The Lipkin–Meshkov–Glick model with 8 fermions: bounds from sums of squares

Eight fermions occupy two 8-fold levels a distance 4 apart, in the multiplet of largest quasi-spin. They have the pair-scattering term −(S₊² + S₋²)/2, an exchange term 2 (S_x² + S_y²) and a one-body mixing −2 S_x. On the 9 states of S = 4, with [S_x, S_y] = iS_z,
H = S_x² + 3 S_y² − 2 S_x + 4 S_z.
Bound the lowest eigenvalue E.

Bounds are rounded outwards (lower ones down, upper ones up). Gaps and percentages come from the printed numbers, unless stated otherwise.

A coherent state along the unit vector n has ⟨S_x²⟩ = 14 n_x² + 2, so ⟨H⟩ = 14 n_x² + 42 n_y² − 8 n_x + 16 n_z + 8. At n = (0.18, 0, −√0.9676), E ≤ −8.725. At the unrounded minimum the curvatures of ⟨H⟩/S are 10.84 and 25.07, so harmonic fluctuations would lower its −8.7251 by (√25.07 − √10.84)²/4, to −9.4600 (uncertified). With m the projection on the unrounded best n, the states m = 3 and 2 lie 18.0 and 32.0 above m = 4, and |⟨4|H|2⟩| ≈ 5.38. Mixing m ≥ 2 gives E ≤ −9.6052 and m ≥ 0 gives E ≤ −9.6609.

Berezin–Lieb. H is an integral over coherent-state projectors, which resolve the identity, of a function found by S_x → 5 n_x and S_x² → 5·5.5 n_x² − 2.5. So E is at least that function's minimum on the sphere. The function is 27.5 n_x² + 82.5 n_y² − 10 n_x + 20 n_z − 10. Adding 10.175 (n² − 1) and completing squares, E ≥ −10 − 10.175 − 5²/37.675 − 10²/10.175 ≥ −30.667.

Real squares. Adding 0.45 times the Casimir S_x² + S_y² + S_z² = 20 gives H + 9 = 1.45 S_x² + 3.45 S_y² + 0.45 S_z² − 2 S_x + 4 S_z. Completing each square, E ≥ −9 − 1²/1.45 − 2²/0.45 ≥ −18.579. Equality would need the sharp values S_x ≈ 0.690, S_y = 0 and S_z ≈ −4.44, against ΔS_x ΔS_y ≥ |⟨S_z⟩|/2 ≈ 2.22.

Complex squares are positive too, and bring in the commutators:
A = 1.256 S_x − 2.014 iS_y − 0.959, A†A = 1.577536 S_x² + 4.056196 S_y² − 2.409008 S_x + 2.529584 S_z + 0.919681,
B = 0.256 S_z − 0.082 iS_y + 0.993, B†B = 0.006724 S_y² + 0.065536 S_z² − 0.020992 S_x + 0.508416 S_z + 0.986049.
With 0.256 times the Casimir,
H + 5.12 = 1.256 S_x² + 3.256 S_y² + 0.256 S_z² − 2 S_x + 4 S_z = A†A/1.256 + B†B/0.256 + r S_y² − 0.959²/1.256 − 0.993²/0.256,
where r = 3.256 − 2.014²/1.256 − 0.082²/0.256 ≈ 0.00028 > 0. So E ≥ −5.12 − 0.959²/1.256 − 0.993²/0.256 ≥ −9.704.

Diagonalization gives E ≤ −9.664566, which is about 0.939 below the best coherent state's −8.7251. Gaps are shares of that 0.939. The ground state's unrounded moments give ⟨A†A/1.256⟩ ≈ 0.0032, ⟨B†B/0.256⟩ ≈ 0.036 and ⟨r S_y²⟩ ≈ 0.00034. The harmonic estimate is too high by 22%. The best sums of squares of polynomials of degree d in the spin give these bounds, beside the (uncertified) moments of their dual solutions. Each row has its own certificate, which isn't printed, so d = 1 can beat the rounded squares above.
d | operators | E ≥ | gap | ⟨S_x²⟩ | ⟨S_y²⟩ | ⟨S_z²⟩ | ⟨S_x⟩ | ⟨S_z⟩ | time
1 | 4 | −9.703627 | 4.2% | 3.69 | 1.21 | 15.11 | 0.76 | −3.87 | 30 ms
2 | 9 | −9.664963 | 0.042% | 3.60 | 1.23 | 15.16 | 0.76 | −3.86 | 50 ms
3 | 16 | −9.664568 | 0.00021% | 3.60 | 1.23 | 15.17 | 0.76 | −3.86 | 0.1 s
exact | – | −9.664567 | – | 3.60 | 1.23 | 15.17 | 0.76 | −3.86 | –

For other spins, with the linear terms multiplied by S/4, the energy, that scale and each method's gap are below. The row S = 4 uses the figures above, and the others unrounded ones.
S | E ≤ | scale | Berezin–Lieb | real squares | d = 1 | d = 2
2 | −0.731 | 0.532 | 2150% | 817% | 3.9% | 0.87%
4 | −9.664 | 0.939 | 2237% | 949% | 4.2% | 0.042%
8 | −52.568 | 1.79 | 2237% | 1006% | 2.5% | ≤0.01%
16 | −238.379 | 3.51 | 2228% | 1032% | 1.4% | ≤0.01%